How much charge puts NeLi¹²⁺'s 3dδ level at −8?

An electron in ℝ³ has H = −½Δ − λ(10/r_A + 3/r_B) in atomic units, with A and B fixed 1 apart. 3dδ is the lowest level with axial angular momentum 2. We enclose the coupling λ at which its energy is −8.

Bounds are rounded outwards (lower ones down, upper ones up), and the denominator ⟨P·WP⟩ is rounded down. Gaps come from the printed bounds.

Put ξ = r_A+r_B, η = r_B−r_A and ψ = (x+iy)²e^(−2ξ)P(ξ,η), with AB along z. Times 2r_Ar_B, the equation becomes LP = λWP, with W = 13ξ + 7η ≥ 6 and
LP = −(ξ²−1)(P_ξξ − 4P_ξ) − 6ξ(P_ξ − 2P) − (1−η²)(P_ηη − 4P) + 6ηP_η.
L is symmetric for the weight [(ξ²−1)(1−η²)]²e^(−4ξ), under which ξ and η are independent, with ⟨ξ⟩ = 235/124, ⟨ξ²⟩ = 953/248, ⟨η²⟩ = 1/7, ⟨η⁴⟩ = 1/21, ⟨η⁶⟩ = 5/231, ⟨η⁸⟩ = 5/429 and ⟨η¹⁰⟩ = 1/143.

λ is the lowest eigenvalue of this problem, and Temple's bound needs a floor ρ under the second. The values of 1/λ are the eigenvalues of the attraction relative to −½Δ + 8. For one charge Z they are (1/4)Z times 1/3 (once), 1/4, 1/5, …, from hydrogen's levels at m = 2. By Weyl's inequality, the sum's second is at most A's second plus B's first. So 1/λ₂ ≤ (5/2)(1/4) + (3/4)(1/3), and ρ = 8/7 will do. Adding the two top ones already gives λ ≥ 12/13.

L acts as
L(1) = 4 + 12ξ − 4η²,
L(η) = 10η + 12ξη − 4η³,
L(η²) = −2 + 18η² + 12ξη² − 4η⁴,
L(η³) = −6η + 28η³ + 12ξη³ − 4η⁵,
so P = 3 + 4η + 3η² + η³ has LP = 6 + 36ξ + 34η + 48ξη + 42η² + 36ξη² + 12η³ + 12ξη³ − 12η⁴ − 4η⁵ and WP = 39ξ + 21η + 52ξη + 28η² + 39ξη² + 21η³ + 13ξη³ + 7η⁴.
Then ⟨P·LP⟩/⟨P·WP⟩ ≈ 399.319/396.786, the mean, is between 1.0063 and 1.0064, so λ ≤ 1.0064. The residual f = LP − 1.01WP is
6 − 3.39ξ + 12.79η − 4.52ξη + 13.72η² − 3.39ξη² − 9.21η³ − 1.13ξη³ − 19.07η⁴ − 4η⁵.
Averaged over η, f² is about 63.241 − 67.845ξ + 18.756ξ², and its exact coefficients give ⟨f²⟩ ≤ 6.74. The variance is at most ⟨f²/W⟩/⟨P·WP⟩, and W ≥ 6 puts that under 6.74/(6×396.786) ≤ 0.00284. Temple's bound, mean − variance/(ρ − mean), is λ ≥ 1.0063 − 0.00284/(8/7 − 1.0064) ≥ 0.985.

Goerisch's device recovers what W ≥ 6 wastes: for any polynomial w, ⟨f²/W⟩ ≤ 2⟨fw⟩ − ⟨Ww²⟩ + ⟨(f−Ww)²⟩/6. From 1.13 at w = 0, the best w of degrees (0,1) in ξ and η gives 1.01 (λ ≥ 0.9876), (1,2) gives 0.468 (λ ≥ 0.9976), (1,4) gives 0.276 (λ ≥ 1.0012), (2,6) gives 0.230 (λ ≥ 1.0020) and (4,8) gives 0.223 (λ ≥ 1.0021).

At w = 0, dropping any term but the 3 from 3 + 4η + 3η² + η³ leaves [0.19, 1.06] without 4η, [0.74, 1.02] without 3η² and [0.964, 1.008] without η³.

Lehmann's method maximizes Temple's bound over all P of given degrees in ξ and η, still with ρ = 8/7. The small w has the same degrees as P, and the large w, which the gap refers to, one more in ξ and two more in η. Each row raises whichever degree turns out to help more.
degrees | λ ≥ (small w) | λ ≥ (large w) | λ ≤ | gap/λ | time
(0,0) | 0.323 | 0.853 | 1.063 | 21% | 2 ms
(0,1) | 0.892 | 0.974 | 1.017 | 4.3% | 3 ms
(0,2) | 0.9773 | 0.9973 | 1.0072 | 0.98% | 5 ms
(0,3) | 0.9920 | 1.0019 | 1.0062 | 0.43% | 9 ms
(1,3) | 1.00325 | 1.00452 | 1.00522 | 0.070% | 20 ms
(1,4) | 1.00459 | 1.00497 | 1.00516 | 0.019% | 30 ms
(2,4) | 1.005006 | 1.005096 | 1.005140 | 0.0044% | 70 ms
(2,5) | 1.005093 | 1.005122 | 1.005138 | 0.0016% | 0.1 s
(3,5) | 1.0051286 | 1.0051339 | 1.0051366 | 0.00027% | 0.2 s

By scaling, charges 10 and 3 at the distance λ have the energy (−8)/λ². By the virial theorem, distance times energy falls as they part, so NeLi¹²⁺ at 1 has 3dδ above (−8)/1.005133 ≥ −7.960.